Handy–Bessis bounds for the well x⁶ + 0.5x⁴ + 0.5x²

A particle on the whole line has H = ½p² + V, with V = x⁶ + 0.5x⁴ + 0.5x² and ħ = m = 1. Bound the lowest level, E₀.

Bounds, including derived ones, are rounded outwards (lower ones down, upper ones up). Widths come from the printed numbers.

The lowest state has no node, so μₜ = ∫xᵗψ dx are the moments of a positive measure. For a test function h, (H − E)h = R with
  R = −0.5h″ + (x⁶ + 0.5x⁴ + 0.5x² − E)h.
At E = E₀, ∫Rψ dx = 0. Taking h = xᵗ for even t gives
  μₜ₊₆ + 0.5μₜ₊₄ + 0.5μₜ₊₂ − Eμₜ − 0.5t(t − 1)μₜ₋₂ = 0
With μ₀ = 1, in terms of E, μ₂ and μ₄,
  μ₆ = E − 0.5μ₂ − 0.5μ₄
  μ₈ = 1 − 0.5E + 0.25μ₂ + Eμ₂ − 0.25μ₄
  μ₁₀ = −0.5 − 0.25E + 6.125μ₂ − 0.5Eμ₂ + 0.375μ₄ + Eμ₄
  μ₁₂ = (−4 + 6E + 16E² − 51μ₂ − 12Eμ₂ + 239μ₄ − 16Eμ₄)/16
  μ₁₄ = (12 + 926E − 32E² − 495μ₂ + 28Eμ₂ + 32E²μ₂ − 693μ₄ − 8Eμ₄)/32

Their Hankel matrix must be positive. For instance,
  μ₂μ₆ − μ₄² = Eμ₂ − 0.5μ₂² − 0.5μ₂μ₄ − μ₄² ≥ 0
  μ₄μ₈ − μ₆² = −E² + Eμ₂ + μ₄ + 0.5Eμ₄ − 0.25μ₂² − 0.25μ₂μ₄ + Eμ₂μ₄ − 0.5μ₄² ≥ 0
Where that fails, some h has R > 0, which the integral above forbids at E₀. At E = 0.8,
  h = x⁴ − 4.1x² + 5.06
  h″ = 12x² − 8.2
  R = x¹⁰ − 3.6x⁸ + 3.51x⁶ − 0.32x⁴ − 0.19x² + 0.052
R is positive, with minimum 0.024 at x ≈ ±0.449. As h > 0 too, the local energy E + R/h exceeds E, and E₀ > 0.8 (Barta).
At E = 0.96,
  h = x⁶ − 10x⁴ + 33x² − 35
  h″ = 30x⁴ − 120x² + 66
  R = x¹² − 9.5x¹⁰ + 28.5x⁸ − 24.46x⁶ − 6.4x⁴ + 10.82x² + 0.6
R is positive, with minimum 0.40 at x ≈ ±1.05. Here h changes sign at x ≈ ±1.50. Kept only where h < 0, so that hR < 0, the test function is a trial state of energy below E, so E₀ < 0.96.
The table has the best bounds found as more moments are used, each with an exactly checked h. Diagonalization guides the search for E. The interval's width is relative to the first excitation energy, E₁ − E₀ ≈ 2.24.

moments up to | largest parity block | E₀ | width | seconds
x⁶ | 2 | ≥ −0.1 | — | 0.02
x⁸ | 3 | ≥ −0.1 | — | 0.05
x¹⁰ | 3 | ≥ 0.80 | — | 0.03
x¹² | 4 | [0.80, 0.94] | 0.063 | 0.04
x¹⁴ | 4 | [0.81, 0.892] | 0.037 | 0.03
x¹⁶ | 5 | [0.865, 0.892] | 0.012 | 0.04
x²⁰ | 6 | [0.868, 0.8762] | 0.0037 | 0.04
x²⁴ | 7 | [0.87440, 0.87503] | 2.8×10⁻⁴ | 0.05
x²⁸ | 8 | [0.874624, 0.874690] | 2.9×10⁻⁵ | 0.05
x³² | 9 | [0.874630, 0.8746457] | 7.0×10⁻⁶ | 0.06
x⁴⁰ | 11 | [0.87464345, 0.87464359] | 6.3×10⁻⁸ | 0.1

Any positive factor may multiply both the measure and the test function, which changes the recursion. With moments up to x¹², and factors scaled to the diagonalized state's size:

factor | E₀ | width
exp(−0.5x²) | [0.855, 1.02] | 0.074
exp(−x²) | [0.81, 0.914] | 0.046
exp(−3x²) | [0.79, 1.14] | 0.16
exp(−0.4x⁴) | ≤ 2.3 | —
exp(−x⁴) | ≤ 1.11 | —
exp(−2x⁴) | ≤ 1.24 | —

With the factor exp(−x²),
  R = −0.5h″ + 2xh′ + (x⁶ + 0.5x⁴ − 1.5x² + 1 − E)h
  μₜ₊₆ + 0.5μₜ₊₄ − 1.5μₜ₊₂ + [(2t + 1) − E]μₜ − 0.5t(t − 1)μₜ₋₂ = 0
At E = 0.867,
  h = x⁸ − 2.3x⁶ − 5x⁴ + 4.1x² + 31.4
  h′ = 8x⁷ − 13.8x⁵ − 20x³ + 8.2x
  h″ = 56x⁶ − 69x⁴ − 60x² + 8.2
  R = x¹⁴ − 1.8x¹² − 7.65x¹⁰ + 21.183x⁸ − 14.9559x⁶ + 3.385x⁴ − 0.1547x² + 0.0762
R is positive, with minimum 0.040 at x ≈ ±0.709. Also h > 0, so E₀ > 0.867.
At E = 0.93,
  h = x⁴ − 0.4x² − 4.3
  h′ = 4x³ − 0.8x
  h″ = 12x² − 0.8
  R = x¹⁰ + 0.1x⁸ − 6x⁶ + 6.52x⁴ − 1.178x² + 0.099
R is positive, with minimum 0.040 at x ≈ ±0.325. Here h changes sign at x ≈ ±1.51, so E₀ < 0.93.

moments up to | E₀ with this factor | width | seconds
x⁶ | ≥ 0.49 | — | 0.02
x⁸ | [0.67, 1.34] | 0.30 | 0.02
x¹⁰ | [0.67, 0.914] | 0.11 | 0.02
x¹² | [0.81, 0.914] | 0.046 | 0.03
x¹⁴ | [0.869, 0.914] | 0.020 | 0.03
x¹⁶ | [0.869, 0.8789] | 0.0044 | 0.04
x²⁰ | [0.87440, 0.8758] | 6.3×10⁻⁴ | 0.05
x²⁴ | [0.87448, 0.874662] | 8.1×10⁻⁵ | 0.05
x²⁸ | [0.8746395, 0.874661] | 9.6×10⁻⁶ | 0.08
x³² | [0.8746421, 0.8746442] | 9.4×10⁻⁷ | 0.09
x⁴⁰ | [0.87464349, 0.87464352] | 1.3×10⁻⁸ | 0.1

Perturbation theory about the oscillator 2x², whose lowest state is exp(−x²), multiplies that state by 1 + h₁ + h₂ + …, with
  h₁ = (9x² − 42x⁴ − 16x⁶)/192
  h₂ = (132435x² + 88425x⁴ + 45180x⁶ + 23940x⁸ + 9024x¹⁰ + 1280x¹²)/368640
Its partial sums, of the terms as rounded, compare with the best bounds on E₀ as follows.

order | energy term | sum | (sum − nearer bound)/(E₁ − E₀)
0 and 1 | 61/64 ≈ 0.9531 | 0.9531 | 0.035
2 | −2943/8192 ≈ −0.3593 | 0.5938 | −0.13
3 | ≈ 2.3199 | 2.9137 | 0.91
4 | ≈ −26.9392 | −24.0255 | −11

Let E* be the lowest level for odd states. With test functions x exp(−x²) h,
  R = −0.5h″ + (2x − x⁻¹)h′ + (x⁶ + 0.5x⁴ − 1.5x² + 3 − E)h
  μₜ₊₆ + 0.5μₜ₊₄ − 1.5μₜ₊₂ + [(2t + 3) − E]μₜ − 0.5t(t + 1)μₜ₋₂ = 0
  μ₆ = −3 + E + 1.5μ₂ − 0.5μ₄
  μ₈ = 4.5 − 0.5E − 7.75μ₂ + Eμ₂ + 1.75μ₄
  μ₁₀ = −6.75 + 1.75E + 16.125μ₂ − 0.5Eμ₂ − 12.625μ₄ + Eμ₄
At E = 3,
  h = x⁶ − 5x⁴ − 0.2x² + 21.7
  h′ = 6x⁵ − 20x³ − 0.4x
  h″ = 30x⁴ − 60x² − 0.4
  R = x¹² − 4.5x¹⁰ − 4.2x⁸ + 41.1x⁶ − 49.85x⁴ + 16.65x² + 0.6
R is positive, with minimum 0.13 at x ≈ ±0.895. Also h > 0, so E* > 3.
At E = 3.23,
  h = x⁸ − 20x⁶ + 110x⁴ + 20x² − 450
  h′ = 8x⁷ − 120x⁵ + 440x³ + 40x
  h″ = 56x⁶ − 600x⁴ + 1320x² + 40
  R = x¹⁴ − 19.5x¹² + 98.5x¹⁰ + 120.77x⁸ − 876.4x⁶ + 1019.7x⁴ − 349.6x² + 43.5
R is positive, with minimum 5.2 at x ≈ ±1.19. Here h changes sign at x ≈ ±1.56, so E* < 3.23.
Moments up to x⁴⁰ put E* in [3.11139282, 3.11139295], and E* − E₀ in [2.23674930, 2.23674946].